Frustrated array of π junctions on the triangular lattice: moment bootstrap

On the infinite triangular lattice, each site has a phase θ and an integer charge n = −i∂/∂θ. A site has 6 neighbours. With θ_ij = θ_i − θ_j,
H = ½ Σ n_i² + 0.1 Σ_⟨ij⟩ cos θ_ij.
Bound the ground-state energy per site, e.

Bounds and proved ranges are rounded outwards (lower ends down, upper ends up). Gaps come from the rounded bounds.

A first lower bound is an uncertainty relation. Let C + iS = −0.1 Σ_j exp i(θ − θ_j) around a site, so that C² + S² ≤ 0.36. For A = n − i(2/3)S, A†A ≥ 0 reads n² ≥ (2/3)C − (4/9)S². A site's energy is at least ½n² − ½C ≥ (2/9)C² − (1/6)C − 0.08, so e ≥ −0.11125.

Trial states give the upper bounds 0 from mean-field theory, which has n = 0; −0.00557 from a product of clusters of 4 sites.

The bootstrap works with the moments of a large periodic lattice's ground state, which stays a ground state when averaged over the space group, complex conjugation, the global phase and (θ, n) → (−θ, −n). Let 1 be a neighbour of site 0, with a prime for another such neighbour, and average over the choices. Products are Weyl-ordered. Then
e = ½⟨n²⟩ + 0.3⟨cos(θ₀ − θ₁)⟩.
Minimizing this under constraints that the ground state obeys gives a lower bound. For any operators O, the matrix ⟨O†O′⟩ is positive (positivity), and ⟨[H, O]⟩ = 0 (stationarity). As no O can lower the energy, the matrix G(O, O′) = ½⟨O†[H, O′] + O′†[H, O]⟩ is positive too (stability). For example,
⟨[H, n₀ exp i(θ₀ − θ₁)]⟩ = 0.05 + ¼⟨cos(θ₁ − θ₁′)⟩ − ⟨n₀n₁ cos(θ₀ − θ₁)⟩ + ⟨n₀² cos(θ₀ − θ₁)⟩ − 0.05⟨cos(2θ₀ − 2θ₁)⟩ − ¼⟨cos(2θ₀ − θ₁ − θ₁′)⟩ = 0
G(n, n) = −0.3⟨cos(θ₀ − θ₁)⟩
G(exp(iθ), exp(iθ)) = 1/2
G(n exp(iθ), n exp(iθ)) = 1/8 + (3/2)⟨n²⟩ − 0.3⟨cos(θ₀ − θ₁)⟩
G(exp(iθ), n exp(iθ)) = 1/4 + ⟨n²⟩

The first rung is positivity for the operators 1, n₀, and n_j and exp ±iθ_0j for the 6 neighbours j of site 0. Later rungs add stationarity and stability, which grow with the moments in use, and these groups of operators (not counting any that the first rung has):
phases (19 operators): exp iθ within two steps
far (60 operators): n and exp iθ_ij on bonds with an end within one step
two-step (54 operators): exp iθ_ik for two-step paths ijk that contain site 0
doubles (12 operators): exp 2iθ_ij on bonds at site 0
kicks (38 operators): exp iθ_i times 1, n_i, n_j or exp iθ_ij on the same bonds
currents (24 operators): n_i exp ±iθ_ij there
Each dual certificate is checked in interval arithmetic. Its residual is controlled by a priori bounds from ⟨n²⟩ ≤ 0.61, which holds because e is at most the energy of n = 0.

Each row keeps the earlier constraints. Where there was a choice, the first column shows the gap that each candidate would leave, and the best was taken. Gaps to −0.00557 are relative to the best trial state's gain over the state n = 0, which is 0.00557.
gap if added | added | moments | largest matrix | e ≥ | gap | seconds (other candidates excluded)
– | first rung | 11 | 20 | −0.04341 | 679% | 0.01
phases 679%, far 647%, two-step 375%, doubles 671%, kicks 246%, currents 249%, stationarity 679%, stability 679% | kicks | 33 | 38 | −0.01928 | 246% | 0.02
phases 232%, far 245%, two-step 243%, doubles 246%, currents 246%, stationarity 235%, stability 245% | phases | 46 | 50 | −0.01851 | 232% | 0.04
far 232%, two-step 232%, doubles 232%, currents 232%, stationarity 222%, stability 225% | stationarity | 46 | 50 | −0.01793 | 222% | 0.04
far 219%, two-step 222%, doubles 222%, currents 220%, stability 194% | stability | 198 | 50 | −0.01639 | 194% | 0.2
far 193%, two-step 194%, doubles 194%, currents 180% | currents | 198 | 50 | −0.01558 | 180% | 0.3
far 175%, two-step 159%, doubles 178% | two-step | 313 | 98 | −0.01442 | 159% | 1
far 158%, doubles 159% | far | 377 | 146 | −0.01438 | 158% | 2
– | doubles | 460 | 158 | −0.01437 | 158% | 2
The last rung has 47 stationarity equations. Its gap is 192% without currents, 175% without two-step, 171% without stability, 162% without stationarity, 159% without far and still 158% without any one of doubles, kicks or phases.

Some optimal moments of the first and last rungs follow. They are uncertified, and quantities at an optimum use their unrounded values. Extremizing a moment on the last rung, with the energy held below the best trial state's, proves a range for it. A dash marks a first-rung moment that isn't in e.
moment | first rung | last rung | proved range
⟨n²⟩ | 0.052 | 0.032 | 0.016 to 0.083
⟨cos(θ₀ − θ₁)⟩ | −0.231 | −0.102 | −0.156 to −0.060
⟨n₀n₁⟩ | – | −0.005 | −0.018 to 0.014
⟨cos(2θ₀ − 2θ₁)⟩ | – | 0.002 | −0.029 to 0.032
At the last optimum, G(exp(iθ), n exp(iθ))² ≤ G(exp(iθ), exp(iθ)) G(n exp(iθ), n exp(iθ)) reads 0.282² ≤ 0.500 × 0.204. In all, −0.01437 ≤ e ≤ −0.00557. Fitted to the last rung's moments, the operator A ≈ n₀ + 0.11i Σ_j sin θ_0j + 0.017i Σ_j sin 2θ_0j has ⟨A†A⟩ = 0.00048 before rounding, against 0.032 for its first term alone, so its square is a nearly tight constraint.

With kicks, phases, stationarity, stability and currents added, at other Josephson couplings:
factor | e ≥ | trial state's e | ⟨n²⟩
1/4 | −0.00092 | −0.00037 | 0.0016 to 0.0038
1/2 | −0.0037 | −0.0014 | 0.005 to 0.020
2 | −0.065 | −0.016 | 0.03 to 0.33
4 | −0.222 | −0.132 | 0.10 to 0.58